Proving the ground-state spin of a linear bridge between formally t₂g² and t₂g⁴ ions as the crystal field varies

The cluster has eight orbitals and 10 electrons, with model parameters in eV:
- ion A: orbitals xz, yz and xy at ε = −1.4; U = 4, J = 0.6
- ligand L: orbitals x and y at ε = 0; no interaction
- ion B: orbitals xz, yz and xy at ε = −9.3, with yz raised by 1; U = 4, J = 0.6
Each atom has Σ εᵢnᵢ + U Σ nᵢ↑nᵢ↓, plus Kanamori's (U − 5J/2)nᵢnⱼ − 2J Sᵢ·Sⱼ + J(c†ᵢ↑c†ᵢ↓cⱼ↓cⱼ↑ + h.c.) for each pair of its orbitals. The hopping −t Σσ (c†ᵢσ cⱼσ + h.c.) has t = 0.9 for A(xz)–L(x), A(yz)–L(y), B(xz)–L(x) and B(yz)–L(y).

Let H(λ) be this Hamiltonian with λ eV added to the levels of A(xz) and B(xz). E(S) is the finite model's lowest energy with 10 electrons and total spin S. Which spin is lowest at each point of 1.5 ≤ λ ≤ 4?

Lower bounds are rounded down, intervals where the spin is proved are rounded inwards, and those that contain a crossing outwards. Percentages come from the printed intervals.

Values on a grid prove nothing in between, but each E is a minimum of functions linear in λ, and so is concave. It therefore lies above the chord through any two lower bounds, between their points, and below the straight line ⟨H(λ)⟩ of any one trial state, whose slope is that state's occupation of the raised orbitals. The lower bounds below come from verified Cholesky factorizations (the numbers of multiplets are 1176 for S = 0 and 1512 for S = 1; 10 s in all), and the lines from the lowest state at each point, rounded upwards.

λ | E(0) ≥ | line above E(0) | E(1) ≥ | line above E(1) | other spins ≥
1.5 | −19.9894 | −21.6282 + 1.0927λ | −19.9769 | −21.6186 + 1.0946λ | −19.9474
2 | −19.4469 | −21.6027 + 1.078λ | −19.4336 | −21.5921 + 1.0793λ | −19.4029
2.5 | −18.9109 | −21.5768 + 1.0664λ | −18.8971 | −21.5653 + 1.0674λ | −18.8655
2.6 | −18.8044 | −21.5717 + 1.0644λ | −18.7905 | −21.56 + 1.0653λ | −18.7588
2.635 | −18.7671 | −21.5699 + 1.0637λ | −18.7618 | −19.2595 + 0.189λ | −18.7214
2.65 | −18.7512 | −21.5691 + 1.0634λ | −18.7590 | −19.2557 + 0.1875λ | −18.7055
4 | −17.4495 | −17.8775 + 0.1071λ | −18.5685 | −18.9967 + 0.1071λ | −17.2826

The lines above E(1) from λ = 2.65 and 4 meet at λ ≈ 3.22139, at a height of −18.6517. The nearest rival chord, under E(0), is at −18.2003 there and clears both ends too, so S = 1 on that whole interval. Between λ = 2.635 and 2.65, the chord under E(1) minus the line −21.5699 + 1.0637λ above E(0) goes from 0.0052505 to −0.007905, which gives S = 0 from 2.635 up to 2.64098. Between λ = 2.65 and 2.635, the chord under E(0) minus the line −19.2557 + 0.1875λ above E(1) goes from 0.007625 to −0.0054625, which gives S = 1 from 2.65 down to 2.64127. The points were chosen one at a time, each near the middle of a long stretch that was still open. Using every interval's chords and the lines from its two ends, they decide this much:

point added | proved | share of the range left open
1.5 and 4 | S = 0 on (1.5, 1.52); S = 1 on (2.77, 4) | 50%
2 | S = 0 on (1.5, 2.02); S = 1 on (2.75, 4) | 29%
2.5 | S = 0 on (1.5, 2.51); S = 1 on (2.71, 4) | 8.0%
2.6 | S = 0 on (1.5, 2.61); S = 1 on (2.71, 4) | 4.0%
2.65 | S = 0 on (1.5, 2.631); S = 1 on (2.642, 4) | 0.44%
2.635 | S = 0 on (1.5, 2.64098); S = 1 on (2.64127, 4) | 0.012%

The singlet and the triplet cross somewhere in 2.64098 ≤ λ ≤ 2.64127. At λ = 2.635 their lines' slopes are 1.0637 and 0.189, so raising λ favours the triplet.